Cluster expansion of a lattice gas on the Kekulé-distorted honeycomb lattice: how to share the energy among clusters

The infinite Kekulé-distorted honeycomb lattice has sites (0,−2), (2,−2), (−2,0), (2,0), (−2,2), (0,2), repeated with periods (7,0) and (0,7), with metric R² = x² + xy + y². Each site has an occupation n = 0 or 1, and H = Σ V nᵢnⱼ + Σ W nᵢnⱼnₖ − Σ μ nᵢ, counting each pair once, with couplings labelled by symmetry class. W₁ acts on every image of the triangle (2,0), (−2,2), (0,2) (1 per site). W₂ acts on every image of the triangle (2,0), (5,0), (0,2) (2 per site).

class | R² | example | pairs per site
1 | 4 | (2,0) to (0,2) | 1
2 | 9 | (2,0) to (5,0) | 1/2

Bound the ground-state energy per site, E₀, for (V₁, V₂, W₁, W₂, μ) = (5, 3, 1, 1, 7), (−3, −1, 1, 1, 1) and (3, −1, 1, 1, 9).

With spatial averages θ = ⟨n⟩, P = ⟨nᵢnⱼ⟩ and T = ⟨nᵢnⱼnₖ⟩, the energy per site is E = V₁P₁ + (1/2)V₂P₂ + W₁T₁ + 2W₂T₂ − μθ. If a cluster's energy ε averages to E over its symmetry images, then E₀ ≥ min ε. Equal shares divide each coefficient by the number of such terms in the cluster. Optimized shares, from a linear program, move weight between terms that are congruent under the lattice's symmetries. Consistent marginals also allow differences of congruent products that are not in H, which average to zero too. Every bound is checked exactly on all states. The clusters need not be nested, and a site's letter also stands for its value.

sites | cluster | terms in θ, P₁, P₂, T₁, T₂ | states up to symmetry
4 | a (2,−2), b (2,0), c (5,0), d (0,2) | 4, 2, 1, 1, 2 | 12
6 | a (2,−2), b (7,−2), c (2,0), d (5,0), e (0,2), f (5,2) | 6, 4, 1, 2, 4 | 24
7 | a (0,−2), b (2,−2), c (−2,0), d (2,0), e (5,0), f (−2,2), g (0,2) | 7, 6, 1, 6, 2 | 80
10 | a (5,−5), b (7,−5), c (2,−2), d (7,−2), e (2,0), f (5,0), g (0,2), k (5,2), l (0,5), m (2,5) | 10, 6, 5, 2, 12 | 288
12 | a (0,−5), b (5,−5), c (0,−2), d (2,−2), e (−5,0), f (−2,0), g (2,0), k (5,0), l (−2,2), m (0,2), o (−5,5), p (0,5) | 12, 6, 6, 6, 12 | 430

The 4-site cluster can be checked by hand. The table below lists its states up to symmetry, with their sums of the terms in θ, P₁, P₂, T₁, T₂, and their energies.
For (5, 3, 1, 1, 7), equal shares for (θ, P₁, P₂, T₁, T₂) are (−7/4, 5/2, 3/2, 1, 1), which gives ε₁ ≥ −21/4. Adding (3/4)(a + d) + (1/4)c − (7/4)b, which averages to 0, gives ε₁′ ≥ −7/2.
For (−3, −1, 1, 1, 1), equal shares are (−1/4, −3/2, −1/2, 1, 1), which gives ε₂ ≥ −11/4. Adding −c + b, which averages to 0, gives ε₂′ ≥ −7/4.
For (3, −1, 1, 1, 9), equal shares are (−9/4, 3/2, −1/2, 1, 1), which gives ε₃ ≥ −27/4. Adding −(1/20)(a + d) + (39/20)c − (37/20)b, which averages to 0, gives ε₃′ ≥ −49/10.

abcd | sums of its terms | 4ε₁ | 2ε₁′ | 4ε₂ | 4ε₂′ | 4ε₃ | 10ε₃′
0000 | 0, 0, 0, 0, 0 | 0 | 0 | 0 | 0 | 0 | 0
0001 | 1, 0, 0, 0, 0 | −7 | −2 | −1 | −1 | −9 | −23
0010 | 1, 0, 0, 0, 0 | −7 | −3 | −1 | −5 | −9 | −3
0011 | 2, 0, 0, 0, 0 | −14 | −5 | −2 | −6 | −18 | −26
0100 | 1, 0, 0, 0, 0 | −7 | −7 | −1 | 3 | −9 | −41
0101 | 2, 1, 0, 0, 0 | −4 | −4 | −8 | −4 | −12 | −49
0110 | 2, 0, 1, 0, 0 | −8 | −7 | −4 | −4 | −20 | −49
0111 | 3, 1, 1, 0, 1 | −1 | −2 | −7 | −7 | −19 | −47
1001 | 2, 0, 0, 0, 0 | −14 | −4 | −2 | −2 | −18 | −46
1011 | 3, 0, 0, 0, 0 | −21 | −7 | −3 | −7 | −27 | −49
1101 | 3, 2, 0, 1, 0 | 3 | 1 | −11 | −7 | −11 | −47
1111 | 4, 2, 1, 1, 2 | 10 | 5 | −6 | −6 | −14 | −35

For (5, 3, 1, 1, 7), take particles only where x − y ≡ 4, 5 mod 7 (6-site cell). Its moments (θ, P₁, P₂, T₁, T₂) are (1/2, 0, 0, 0, 0), so E₀ ≤ −7/2. The table gives a lowest state of each cluster under equal shares, and its lower bounds. Gaps, in brackets, are relative to the ordering energy (a uniformly random configuration’s energy minus this one’s), −3/2 + 7/2 = 2. Consistent marginals gain nothing over optimized shares on these clusters.

sites | lowest state | equal | optimized
4 | 1011 | −21/4 (88%) | −7/2
6 | 110011 | −14/3 (58%) | −7/2
7 | 0110101 | −4 (25%) | −7/2
10 | 0111001101 | −18/5 (5.0%) | −7/2
12 | 110111010111 | −9/2 (50%) | −7/2

So E₀ = −7/2. On 4 sites equal shares pick 1011, which, averaged over the cluster's symmetries, gives ⟨b⟩ = 0 but ⟨a⟩ = 1, although these are congruent.

For (−3, −1, 1, 1, 1), take vacancies only at (−5,−2), (0,−2), (0,2), (5,2), (−5,7), (5,7), with periods (14,0), (0,14) (24-site cell). Its moments are (3/4, 1/2, 1/2, 1/4, 1/4), so E₀ ≤ −7/4. Gaps, in brackets, are relative to the ordering energy, −1 + 7/4 = 3/4. Consistent marginals gain nothing over optimized shares on these clusters.

sites | lowest state | equal | optimized
4 | 1101 | −11/4 (133%) | −7/4
6 | 110111 | −11/6 (11%) | −7/4
7 | 1111011 | −20/7 (148%) | −7/4
10 | 1100111111 | −21/10 (47%) | −7/4
12 | 001101101100 | −5/2 (100%) | −7/4

So E₀ = −7/4. On 4 sites equal shares pick 1101, which gives ⟨c⟩ = 0 but ⟨a⟩ = 1.

For (3, −1, 1, 1, 9), take vacancies only at (−2,−5), (5,−5), (0,−2), (−5,0), (5,0), (0,2), (2,5), (7,5), (−5,7), with periods (14,0), (0,14) (24-site cell). Its moments are (5/8, 1/4, 1/4, 0, 1/16), so E₀ ≤ −39/8. Gaps, in brackets, are relative to the ordering energy, −7/2 + 39/8 = 11/8. Consistent marginals gain nothing over optimized shares on these clusters.

sites | lowest state | equal | optimized
4 | 1011 | −27/4 (136%) | −49/10 (1.8%)
6 | 110011 | −6 (82%) | −49/10 (1.8%)
7 | 1011110 | −121/21 (65%) | −49/10 (1.8%)
10 | 1111001111 | −89/15 (77%) | −49/10 (1.8%)
12 | 110111010111 | −7 (155%) | −49/10 (1.8%)

So −49/10 ≤ E₀ ≤ −39/8.

The linear programs for the two largest clusters took 0.1 s on 10 sites and 0.1 s on 12 sites.